Single positivity conditions for spinless fermions on a graph of seven sites and ten bonds

The c are fermion operators, and n = c†c. There are N particles. Enclose the lowest eigenvalue E₀ of
  (a) H = 2n₁n₂ + 2n₂n₃ + 8n₂n₄ + 8n₂n₅ + 2n₄n₅ + 2n₄n₆ + 2n₄n₇ + 2n₅n₆ + 2n₅n₇ + 8n₆n₇ − (c†₁c₂ + c†₂c₃ − c†₂c₄ − c†₂c₅ − c†₄c₅ + c†₄c₆ + c†₄c₇ + c†₅c₆ + c†₅c₇ − c†₆c₇ + h.c.); N = 2
  (b) H = 4n₁n₂ + 4n₂n₃ + 4n₂n₄ + 4n₂n₅ + 4n₄n₅ + 6n₄n₆ + 4n₄n₇ + 4n₅n₆ + 6n₅n₇ + 4n₆n₇ − (c†₁c₂ + c†₂c₃ + c†₂c₄ + c†₂c₅ + c†₄c₅ + c†₄c₆ + c†₄c₇ + c†₅c₆ + c†₅c₇ − c†₆c₇ + h.c.); N = 5

Bounds are rounded outwards (lower ones down, upper ones up). Percentages come from the rounded numbers as printed.

(a) H is unchanged by complex conjugation and the site permutations (1 3), (4 5) and (6 7). Average the ground state over the group that these generate, and write ≃ between operators that then have equal means. Then H ≃ −4c†₁c₂ + 4c†₂c₄ + 2c†₄c₅ − 8c†₄c₆ + 2c†₆c₇ + 4n₁n₂ + 16n₂n₄ + 2n₄n₅ + 8n₄n₆ + 8n₆n₇. The aim is to write this as a constant plus positive multiples of operators P with ⟨P⟩ ≥ 0. Below, |A|² is A†A. The standard conditions D, Q and G are A†A for A made of cc, c†c† and c†c, while T1 and T2 are A†A + AA† for ccc and c†cc.

With inequalities on single sites and bonds, the operators are
  P₁ = 2 − Σn ≃ 2 − 2n₁ − n₂ − 2n₄ − 2n₆ (mean 0)
  P₂ = n₁n₂ (D)
  P₃ = |3n₁(1 − n₂) − c†₁c₂|² = 9n₁ + n₂ − 10n₁n₂ − (3c†₁c₂ + h.c.) ≃ 9n₁ + n₂ − 6c†₁c₂ − 10n₁n₂
  P₄ = n₂n₄ (D)
  P₅ = |n₂(1 − n₄) + c†₂c₄|² = n₂ + n₄ − 2n₂n₄ + (c†₂c₄ + h.c.) ≃ n₂ + n₄ + 2c†₂c₄ − 2n₂n₄
  P₆ = |2n₂(1 − n₄) + c†₂c₄|² = 4n₂ + n₄ − 5n₂n₄ + (2c†₂c₄ + h.c.) ≃ 4n₂ + n₄ + 4c†₂c₄ − 5n₂n₄
  P₇ = n₄n₅ (D)
  P₈ = (1 − n₄)(1 − n₅) = 1 − n₄ − n₅ + n₄n₅ ≃ 1 − 2n₄ + n₄n₅ (Q)
  P₉ = |n₄(1 − n₅) + c†₄c₅|² = n₄ + n₅ − 2n₄n₅ + (c†₄c₅ + h.c.) ≃ 2n₄ + 2c†₄c₅ − 2n₄n₅
  P₁₀ = n₄n₆ (D)
  P₁₁ = |n₄(1 − n₆) − c†₄c₆|² = n₄ + n₆ − 2n₄n₆ − (c†₄c₆ + h.c.) ≃ n₄ + n₆ − 2c†₄c₆ − 2n₄n₆
  P₁₂ = n₆n₇ (D)
  P₁₃ = |n₆(1 − n₇) + c†₆c₇|² = n₆ + n₇ − 2n₆n₇ + (c†₆c₇ + h.c.) ≃ 2n₆ + 2c†₆c₇ − 2n₆n₇
Then 12H ≃ 36P₁ + 128P₂ + 8P₃ + 242P₄ + 20P₅ + 2P₆ + 37P₇ + 11P₈ + 12P₉ + 192P₁₀ + 48P₁₁ + 120P₁₂ + 12P₁₃ − 83, so E₀ ≥ −83/12 ≥ −6.9167.

Allowing triangles and tetrahedra too, the new operators are
  P₁₄ = |n₁(1 − n₂) − c†₁c₂|² = n₁ + n₂ − 2n₁n₂ − (c†₁c₂ + h.c.) ≃ n₁ + n₂ − 2c†₁c₂ − 2n₁n₂
  P₁₅ = |c₂ + c₄ + c₅|² = n₂ + n₄ + n₅ + (c†₂c₄ + c†₂c₅ + c†₄c₅ + h.c.) ≃ n₂ + 2n₄ + 4c†₂c₄ + 2c†₄c₅
  P₁₆ = |2c†₂ − c†₄ − c†₅|² = 6 − 4n₂ − n₄ − n₅ + (2c†₂c₄ + 2c†₂c₅ − c†₄c₅ + h.c.) ≃ 6 − 4n₂ − 2n₄ + 8c†₂c₄ − 2c†₄c₅
  P₁₇ = |c₄ + c₅ − c₆ − c₇|² = n₄ + n₅ + n₆ + n₇ + (c†₄c₅ − c†₄c₆ − c†₄c₇ − c†₅c₆ − c†₅c₇ + c†₆c₇ + h.c.) ≃ 2n₄ + 2n₆ + 2c†₄c₅ − 8c†₄c₆ + 2c†₆c₇
Then 3H ≃ 3P₁ + 24P₂ + 48P₄ + 6P₇ + 24P₁₀ + 24P₁₂ + 6P₁₄ + P₁₅ + P₁₆ + 3P₁₇ − 12, so E₀ ≥ −4.

For an upper bound, fill the orthogonal orbitals (0, 0, 0, 0, 0, −1, 1) and (2, 4, 2, −1, −1, 0, 0). Then γᵢⱼ = ⟨c†ᵢcⱼ⟩ is the sum of vᵢvⱼ/|v|² over the orbitals v, so γ₁₁ = γ₃₃ = 2/13, γ₂₂ = 8/13, γ₄₄ = γ₅₅ = γ₄₅ = 1/26, γ₆₆ = γ₇₇ = 1/2, γ₁₂ = γ₂₃ = 4/13, γ₂₄ = γ₂₅ = −2/13, γ₄₆ = γ₄₇ = γ₅₆ = γ₅₇ = 0, γ₆₇ = −1/2. By Wick's theorem, ⟨nᵢnⱼ⟩ = γᵢᵢγⱼⱼ − γᵢⱼ², so ⟨n₁n₂⟩ = ⟨n₂n₃⟩ = ⟨n₂n₄⟩ = ⟨n₂n₅⟩ = ⟨n₄n₅⟩ = ⟨n₆n₇⟩ = 0, ⟨n₄n₆⟩ = ⟨n₄n₇⟩ = ⟨n₅n₆⟩ = ⟨n₅n₇⟩ = 1/52. This gives −4·(4/13) + 4·(−2/13) + 2·(1/26) + 2·(−1/2) = −36/13 from the hopping and 8·(1/52) = 2/13 from the interaction. So ⟨H⟩ = −34/13 ≤ −2.6153.

Hence −4 ≤ E₀ ≤ −2.6153, a gap of 50% of the energy that the trial state gains by hopping (2.769). Numerically (uncertified) E₀ ≈ −2.6663, so the lower bound has 96% of the slack.

(b) H is unchanged by complex conjugation and the site permutations (1 3) and (4 5)(6 7). Average the ground state over the group that these generate, and write ≃ between operators that then have equal means. Then H ≃ −4c†₁c₂ − 4c†₂c₄ − 2c†₄c₅ − 4c†₄c₆ − 4c†₄c₇ + 2c†₆c₇ + 8n₁n₂ + 8n₂n₄ + 4n₄n₅ + 12n₄n₆ + 8n₄n₇ + 4n₆n₇.

With inequalities on single sites and bonds, the operators are
  P₁ = Σn − 5 ≃ −5 + 2n₁ + n₂ + 2n₄ + 2n₆ (mean 0)
  P₂ = 1 − n₁
  P₃ = (1 − n₁)(1 − n₂) = 1 − n₁ − n₂ + n₁n₂ (Q)
  P₄ = |n₁(1 − n₂) − 5c†₁c₂|² = n₁ + 25n₂ − 26n₁n₂ − (5c†₁c₂ + h.c.) ≃ n₁ + 25n₂ − 10c†₁c₂ − 26n₁n₂
  P₅ = n₂n₄ (D)
  P₆ = (1 − n₂)(1 − n₄) = 1 − n₂ − n₄ + n₂n₄ (Q)
  P₇ = |n₂(1 − n₄) − c†₂c₄|² = n₂ + n₄ − 2n₂n₄ − (c†₂c₄ + h.c.) ≃ n₂ + n₄ − 2c†₂c₄ − 2n₂n₄
  P₈ = n₄n₅ (D)
  P₉ = (1 − n₄)(1 − n₅) = 1 − n₄ − n₅ + n₄n₅ ≃ 1 − 2n₄ + n₄n₅ (Q)
  P₁₀ = |n₄(1 − n₅) − c†₄c₅|² = n₄ + n₅ − 2n₄n₅ − (c†₄c₅ + h.c.) ≃ 2n₄ − 2c†₄c₅ − 2n₄n₅
  P₁₁ = (1 − n₄)(1 − n₆) = 1 − n₄ − n₆ + n₄n₆ (Q)
  P₁₂ = |n₄(1 − n₆) − c†₄c₆|² = n₄ + n₆ − 2n₄n₆ − (c†₄c₆ + h.c.) ≃ n₄ + n₆ − 2c†₄c₆ − 2n₄n₆
  P₁₃ = (1 − n₄)(1 − n₇) = 1 − n₄ − n₇ + n₄n₇ ≃ 1 − n₄ − n₆ + n₄n₇ (Q)
  P₁₄ = |n₄(1 − n₇) − c†₄c₇|² = n₄ + n₇ − 2n₄n₇ − (c†₄c₇ + h.c.) ≃ n₄ + n₆ − 2c†₄c₇ − 2n₄n₇
  P₁₅ = (1 − n₆)(1 − n₇) = 1 − n₆ − n₇ + n₆n₇ ≃ 1 − 2n₆ + n₆n₇ (Q)
  P₁₆ = |n₆(1 − n₇) + c†₆c₇|² = n₆ + n₇ − 2n₆n₇ + (c†₆c₇ + h.c.) ≃ 2n₆ + 2c†₆c₇ − 2n₆n₇
Then 10H ≃ 170P₁ + 160P₂ + 184P₃ + 4P₄ + 14P₅ + 106P₆ + 20P₇ + 43P₈ + 17P₉ + 10P₁₀ + 160P₁₁ + 20P₁₂ + 120P₁₃ + 20P₁₄ + 60P₁₅ + 10P₁₆ + 43, so E₀ ≥ 43/10 = 4.3.

Allowing triangles and tetrahedra too, the new operators are
  P₁₇ = |c†₂ + c†₄ + c†₅|² = 3 − n₂ − n₄ − n₅ − (c†₂c₄ + c†₂c₅ + c†₄c₅ + h.c.) ≃ 3 − n₂ − 2n₄ − 4c†₂c₄ − 2c†₄c₅
  P₁₈ = |c₂ − c₄ − c₅|² = n₂ + n₄ + n₅ − (c†₂c₄ + c†₂c₅ − c†₄c₅ + h.c.) ≃ n₂ + 2n₄ − 4c†₂c₄ + 2c†₄c₅
  P₁₉ = n₂n₄n₅ + (1 − n₂)(1 − n₄)(1 − n₅) = 1 − n₂ − n₄ − n₅ + n₂n₄ + n₂n₅ + n₄n₅ ≃ 1 − n₂ − 2n₄ + 2n₂n₄ + n₄n₅ (T1)
  P₂₀ = (1 − n₅)n₄n₆ + n₅(1 − n₄)(1 − n₆) = n₅ − n₄n₅ + n₄n₆ − n₅n₆ ≃ n₄ − n₄n₅ + n₄n₆ − n₄n₇ (T2)
  P₂₁ = |c†₄ + c†₅ + c†₆ + c†₇|² = 4 − n₄ − n₅ − n₆ − n₇ − (c†₄c₅ + c†₄c₆ + c†₄c₇ + c†₅c₆ + c†₅c₇ + c†₆c₇ + h.c.) ≃ 4 − 2n₄ − 2n₆ − 2c†₄c₅ − 4c†₄c₆ − 4c†₄c₇ − 2c†₆c₇
  P₂₂ = |c₄ + c₅ − c₆ − c₇|² = n₄ + n₅ + n₆ + n₇ + (c†₄c₅ − c†₄c₆ − c†₄c₇ − c†₅c₆ − c†₅c₇ + c†₆c₇ + h.c.) ≃ 2n₄ + 2n₆ + 2c†₄c₅ − 4c†₄c₆ − 4c†₄c₇ + 2c†₆c₇
  P₂₃ = (n₄ + n₅ + n₆ + n₇ − 2)(n₄ + n₅ + n₆ + n₇ − 3) = 6 − 4n₄ − 4n₅ − 4n₆ − 4n₇ + 2n₄n₅ + 2n₄n₆ + 2n₄n₇ + 2n₅n₆ + 2n₅n₇ + 2n₆n₇ ≃ 6 − 8n₄ − 8n₆ + 2n₄n₅ + 4n₄n₆ + 4n₄n₇ + 2n₆n₇ (consecutive integers)
Then 20H ≃ 220P₁ + 80P₂ + 368P₃ + 8P₄ + 32P₅ + 22P₁₀ + 40P₁₅ + 30P₁₆ + 4P₁₇ + 16P₁₈ + 64P₁₉ + 40P₂₀ + 15P₂₁ + 5P₂₂ + 50P₂₃ + 176, so E₀ ≥ 44/5 = 8.8.

Allowing sums of pairs on triangles too, the new operators are
  P₂₄ = |2c†₂ + c†₄ + c†₅|² = 6 − 4n₂ − n₄ − n₅ − (2c†₂c₄ + 2c†₂c₅ + c†₄c₅ + h.c.) ≃ 6 − 4n₂ − 2n₄ − 8c†₂c₄ − 2c†₄c₅
  P₂₅ = |c†₄ + c†₅ + c†₆ + 2c†₇|² = 7 − n₄ − n₅ − n₆ − 4n₇ − (c†₄c₅ + c†₄c₆ + 2c†₄c₇ + c†₅c₆ + 2c†₅c₇ + 2c†₆c₇ + h.c.) ≃ 7 − 2n₄ − 5n₆ − 2c†₄c₅ − 6c†₄c₆ − 6c†₄c₇ − 4c†₆c₇
  P₂₆ = |c†₂c†₄ + 2c†₂c†₅ + c†₄c†₅|² = 6 − 5n₂ − 2n₄ − 5n₅ + n₂n₄ + 4n₂n₅ + n₄n₅ − (2c†₂c₄ − c†₂c₅ + 2c†₄c₅ − 2n₂c†₄c₅ + n₄c†₂c₅ − 2n₅c†₂c₄ + h.c.) ≃ 6 − 5n₂ − 7n₄ − 2c†₂c₄ − 4c†₄c₅ + 5n₂n₄ + n₄n₅ + 4n₂c†₄c₅ + 2n₄c†₂c₅ (Q)
  P₂₇ = |c₄c₂ + 2c₅c₂ − c₅c₄|² = n₂n₄ + 4n₂n₅ + n₄n₅ + (2n₂c†₄c₅ + n₄c†₂c₅ − 2n₅c†₂c₄ + h.c.) ≃ 5n₂n₄ + n₄n₅ + 4n₂c†₄c₅ − 2n₄c†₂c₅ (D)
  P₂₈ = |c₄c₂ − 2c₅c₂ + c₅c₄|² = n₂n₄ + 4n₂n₅ + n₄n₅ − (2n₂c†₄c₅ + n₄c†₂c₅ + 2n₅c†₂c₄ + h.c.) ≃ 5n₂n₄ + n₄n₅ − 4n₂c†₄c₅ − 6n₄c†₂c₅ (D)
  P₂₉ = |c†₂c†₄ − 2c†₂c†₅ − c†₄c†₅|² = 6 − 5n₂ − 2n₄ − 5n₅ + n₂n₄ + 4n₂n₅ + n₄n₅ − (2c†₂c₄ + c†₂c₅ − 2c†₄c₅ + 2n₂c†₄c₅ − n₄c†₂c₅ − 2n₅c†₂c₄ + h.c.) ≃ 6 − 5n₂ − 7n₄ − 6c†₂c₄ + 4c†₄c₅ + 5n₂n₄ + n₄n₅ − 4n₂c†₄c₅ + 6n₄c†₂c₅ (Q)
Then 110H ≃ 1348P₁ + 716P₂ + 2024P₃ + 44P₄ + 41P₁₀ + 64P₁₁ + 354P₁₅ + 224P₁₆ + 188P₂₀ + 98P₂₁ + 267P₂₃ + 11P₂₄ + 8P₂₅ + 26P₂₆ + 62P₂₇ + 38P₂₈ + 50P₂₉ + 1010, so E₀ ≥ 101/11 ≥ 9.1818.

For an upper bound, take the product (unnormalized; a ket lists its sites' occupations, and its own creation operators stand in the order of those sites):
  |111010⟩ − |111001⟩ + |110110⟩ − |110101⟩ − 5|110011⟩ − 2|101011⟩ − 2|100111⟩ on sites 1, 2, 4, 5, 6 and 7, with ⟨c†₁c₂⟩ = ⟨n₄n₅⟩ = 0, ⟨c†₂c₄⟩ = ⟨c†₂c₅⟩ = 10/37, ⟨c†₄c₅⟩ = 6/37, ⟨c†₄c₆⟩ = ⟨c†₄c₇⟩ = ⟨c†₅c₆⟩ = ⟨c†₅c₇⟩ = ⟨n₄n₆⟩ = ⟨n₄n₇⟩ = ⟨n₅n₆⟩ = ⟨n₅n₇⟩ = 5/37, ⟨c†₆c₇⟩ = −2/37, ⟨n₁n₂⟩ = ⟨n₂⟩ = 29/37, ⟨n₂n₄⟩ = ⟨n₂n₅⟩ = 2/37, ⟨n₆n₇⟩ = 33/37
  |1⟩ on site 3
The blocks are created one after another. Between two of them, hopping has mean 0, and densities are independent. This gives −4·(10/37) − 2·(6/37) − 8·(5/37) + 2·(−2/37) = −96/37 from the hopping and 4·(29/37) + 4·(29/37) + 8·(2/37) + 20·(5/37) + 4·(33/37) = 480/37 from the interaction. So ⟨H⟩ = 384/37 ≤ 10.3784.

Hence 9.1818 ≤ E₀ ≤ 10.3784, a gap of 46% of the energy that the trial state gains by hopping (2.595). Numerically E₀ ≈ 10.3193, so the lower bound has 95% of the slack.